The hyperfine ground state of a colour centre with 9 nuclei

A spin 3/2, S₁, has H = Σ A S₁·I (model values, MHz) with 1 × ¹⁵N (I = 1/2, A = 30), 1 × ¹³C (I = 1/2, A = 8), 3 × ¹³C (I = 1/2, A = 5), 3 × ¹³C (I = 1/2, A = 1) and 1 × ¹³C (I = 1/2, A = −2). Bound the lowest energy E₀.

Bounds are rounded outwards (lower ones down, upper ones up), term by term in the sums for δ. Errors come from the printed bounds.

E₀ is at least the sum of the minima of H's parts, and for spins a ≤ b a dot product lies between −a(b+1) and ab. Nucleus by nucleus, E₀ ≥ −30×(1/2)×(3/2 + 1) − 8×(1/2)×(3/2 + 1) − 3×5×(1/2)×(3/2 + 1) − 3×1×(1/2)×(3/2 + 1) − 2×(3/2)×(1/2) = −71.5.

Call the groups' total spins S₂ to S₆. A star of bonds has no sign problem, so by Perron–Frobenius the ground state has each at its largest size, K = 1/2 for S₂, 1/2 for S₃, 3×1/2 = 3/2 for S₄, 3×1/2 = 3/2 for S₅ and 1/2 for S₆. Lieb–Mattis gives its total spin, S = |1/2 + 1/2 + 3/2 + 3/2 − 1/2 − 3/2| = 2. The collinear state gives E₀ ≤ −(3/2)×(30×1/2 + 8×1/2 + 5×3/2 + 1×3/2 + 2×1/2) = −43.5, and group by group E₀ ≥ −30×(1/2)×(3/2 + 1) − 8×(1/2)×(3/2 + 1) − 5×(3/2)×(3/2 + 1) − 1×(3/2)×(3/2 + 1) − 2×(3/2)×(1/2) = −71.5.

Slice the couplings into nested layers, each with one coupling to a sum of spins S(…):
  22 S₁·S₂ ≥ −22×(1/2)×(3/2 + 1) = −27.5
  3 S₁·S(2,3) ≥ −3×1×(3/2 + 1) = −7.5
  4 S₁·S(2,3,4) ≥ −4×(3/2)×(5/2 + 1) = −21
  S₁·S(2,3,4,5) ≥ −1×(3/2)×(4 + 1) = −7.5
  −2 S₁·S₆ ≥ −2×(3/2)×(1/2) = −1.5
So E₀ ≥ −65.

The negative couplings give at least −1.5, and the positive ones can be treated another way. Split S₁ into 3 spins 1/2, and minimize each alone. For spin 1/2 and A > 0 the ground state has every group up and the central spin down, mixed with single flip-flops. Its energy is −ΣAK/2 − δ, where the secular equation reads δ = Σ A²K/(2ΣAK + 2δ − A). Here 2ΣAK = 56 and A²K = 30²×1/2 = 450, 8²×1/2 = 32, 5²×3/2 = 37.5, 1²×3/2 = 1.5. The right side falls with δ, so upper and lower bounds alternate, starting from half the largest A:
  δ ≤ 15 gives δ ≥ 450/56 + 32/78 + 37.5/81 + 1.5/85 ≥ 8.035 + 0.41 + 0.462 + 0.017 = 8.924
  δ ≥ 8.924 gives δ ≤ 450/43.848 + 32/65.848 + 37.5/68.848 + 1.5/72.848 ≤ 10.27 + 0.49 + 0.55 + 0.03 = 11.34
  δ ≤ 11.34 gives δ ≥ 450/48.68 + 32/70.68 + 37.5/73.68 + 1.5/77.68 ≥ 9.244 + 0.452 + 0.508 + 0.019 = 10.223
  δ ≥ 10.223 gives δ ≤ 450/46.446 + 32/68.446 + 37.5/71.446 + 1.5/75.446 ≤ 9.689 + 0.468 + 0.525 + 0.02 = 10.702
So E₀ ≥ −1.5 − 3×(56/4 + 10.702) = −75.606. That does not improve on the layers.

From above, couple spins of sizes a and b to c (a ⊗ b → c), step by step. In a coupled state Sᵢ acts as gᵢS(X) (projection theorem), with g = 1 at first. Joining X to Y adds the energy G times the product S(X)·S(Y), where G = Σ A gᵢgⱼ over the bonds between them:
  Align S(3,4) to 2: g = 1/4 for spin 1/2 and 3/4 for spin 3/2.
  S₁ with S₂, 3/2 ⊗ 1/2 → 1: product (2 − 3.75 − 0.75)/2 = −1.25, G = 30, energy −37.5; g scales by (3.75 − 1.25)/2 = 5/4 and −1/4.
  S(3,4) with S₆, 2 ⊗ 1/2 → 3/2: product (3.75 − 6 − 0.75)/2 = −1.5, G = 0, energy 0; g scales by (6 − 1.5)/3.75 = 6/5 and −1/5.
  S(1,2) with S(3,4,6), 1 ⊗ 3/2 → 1/2: product (0.75 − 2 − 3.75)/2 = −2.5, G = 8×(3/10)×(5/4) + 5×(9/10)×(5/4) − 2×(−1/5)×(5/4) = 9.125, energy −22.8125; g scales by (2 − 2.5)/0.75 = −2/3 and 5/3.
  S(1,2,3,4,6) with S₅, 1/2 ⊗ 3/2 → 2: product (6 − 0.75 − 3.75)/2 = 0.75, G = 1×(−5/6) = −5/6, energy −0.625.
So E₀ ≤ −37.5 − 22.8125 − 0.625 = −60.9375, with S = 2.

Diagonalizing 63 states certifies −62.103 ≤ E₀ ≤ −62.102 MHz. Measured from the upper end, and relative to the 18.602 that it gains below the collinear state, the errors are 51% for nuclei, 51% for groups, 16% for layers, 73% for δ and 6.3% for the coupled state. At total Sᶻ = 2, ⟨Sᶻ⟩ ≈ −0.718 for S₁, 0.190 for S₂, 0.301 for S₃, 1.091 for S₄, 1.446 for S₅ and −0.310 for S₆.